A correlation in the three-state Potts ferromagnet in a field on the bilayer square lattice

The infinite bilayer square lattice has sites A and B in each cell (x,y). The bonds are A–A(1,0), A–A(0,1), A–B, B–B(1,0), B–B(0,1) and their translates, where a bare letter means cell 0. Each site has a colour a, b or c. δᵢⱼ is 1 for equal colours, uᵢ is 1 for colour a, and both are otherwise 0. The Boltzmann weight has a factor (4/3)^δᵢⱼ for each bond and (1/2)^uᵢ for each site. Bound ⟨δᵢⱼ⟩ on sites B and B(1,0), averaged over the lattice's symmetries, in any periodic Gibbs state.

Bounds are rounded outwards (lower ones down, upper ones up), and the gaps between them come from the printed numbers.

Averaging over lattice symmetries and exchanging b and c keeps a state Gibbs. In a Gibbs state any finite set of free sites has Boltzmann probabilities given its boundary (the Dobrushin–Lanford–Ruelle equations), but the boundary's distribution is unknown. So any quantity's average lies between its least and greatest conditional mean, and terms that average to zero by symmetry may be added to it first. The tables give these conditional means, with one boundary state for each distinct row of means, and in each ⟨X⟩ is the wanted average.

Let site 0 = A be free, with the boundary 1 = A(1,0), 2 = A(−1,0), 3 = A(0,1), 4 = A(0,−1), 5 = B. Take X = (δ₀₁ + δ₀₂ + δ₀₃ + δ₀₄)/4, Y = u₀ and V = (u₁ + u₂ + u₃ + u₄ + u₅)/5. By symmetry ⟨Y⟩ = ⟨V⟩.
boundary | odds a:b:c | X | Y | V | X − (3/5)(Y − V) | X − (5/13)(Y − V)
aaaaa | 512:243:243 | 256/499 | 256/499 | 1 | 0.805 | 0.700
aaaab | 128:108:81 | 128/317 | 128/317 | 4/5 | 0.642 | 0.556
aaaba | 128:108:81 | 123/317 | 128/317 | 4/5 | 0.626 | 0.540
aaabb | 32:48:27 | 36/107 | 32/107 | 3/5 | 0.517 | 0.452
aaabc | 8:9:9 | 33/104 | 4/13 | 3/5 | 0.493 | 0.430
aabba | 32:48:27 | 40/107 | 32/107 | 3/5 | 0.554 | 0.490
aabbb | 24:64:27 | 44/115 | 24/115 | 2/5 | 0.497 | 0.456
aabbc | 2:4:3 | 1/3 | 2/9 | 2/5 | 0.440 | 0.402
aabca | 8:9:9 | 17/52 | 4/13 | 3/5 | 0.502 | 0.439
aabcb | 2:4:3 | 11/36 | 2/9 | 2/5 | 0.412 | 0.374
abbba | 24:64:27 | 54/115 | 24/115 | 2/5 | 0.584 | 0.543
abbbb | 54:256:81 | 411/782 | 54/391 | 1/5 | 0.563 | 0.549
abbbc | 9:32:18 | 105/236 | 9/59 | 1/5 | 0.473 | 0.463
abbca | 2:4:3 | 13/36 | 2/9 | 2/5 | 0.468 | 0.429
abbcb | 9:32:18 | 91/236 | 9/59 | 1/5 | 0.414 | 0.404
abbcc | 3:8:8 | 27/76 | 3/19 | 1/5 | 723/1900 | 0.371
bbbba | 54:256:81 | 256/391 | 54/391 | 1/5 | 0.692 | 0.679
bbbbb | 243:2048:486 | 0.737486 | 0.087505 | 0 | 0.685 | 0.70383
bbbbc | 81:512:216 | 512/809 | 81/809 | 0 | 0.573 | 0.594
bbbca | 9:32:18 | 57/118 | 9/59 | 1/5 | 0.512 | 0.501
bbbcb | 81:512:216 | 438/809 | 81/809 | 0 | 0.481 | 0.503
bbbcc | 27:128:96 | 120/251 | 27/251 | 0 | 0.414 | 0.437
bbcca | 3:8:8 | 8/19 | 3/19 | 1/5 | 0.446 | 0.437
bbccb | 27:128:96 | 112/251 | 27/251 | 0 | 0.382 | 0.405
X − (3/5)(Y − V) is least at abbcc, so ⟨X⟩ ≥ 723/1900. X − (5/13)(Y − V) is greatest at bbbbb, so ⟨X⟩ ≤ 0.7039.

Using every such identity gives a linear program for the boundary states' probabilities. Each row below adds one set of free sites, which replaces any that it contains. Gaps are relative to |⟨δᵢⱼ⟩ − 1/3|, the distance from random states, which is 0.122 at the Monte Carlo estimate ⟨δᵢⱼ⟩ ≈ 0.455.
region added | unknowns | ⟨δᵢⱼ⟩ ≥ | ⟨δᵢⱼ⟩ ≤ | gap | time
each single site | 34 | 0.390 | 0.704 | 257% | 0.01 s
A, A(0,1) | 953 | 0.432 | 0.497 | 53% | 0.4 s
A, B | 1,252 | 0.432 | 0.497 | 53% | 1 s

In row 1, the range is [0.305, 0.738] from one region and its own symmetries alone, [0.390, 0.704] with identities between single sites and the same with those between pairs. With the weight (4/3)^(δᵢⱼ) changed to w^(δᵢⱼ), row 1 gives [0.367, 0.476] at w = 11/10, [0.376, 0.584] at w = 6/5, [0.423, 0.879] at w = 5/3 and [0.432, 0.983] at w = 5/2.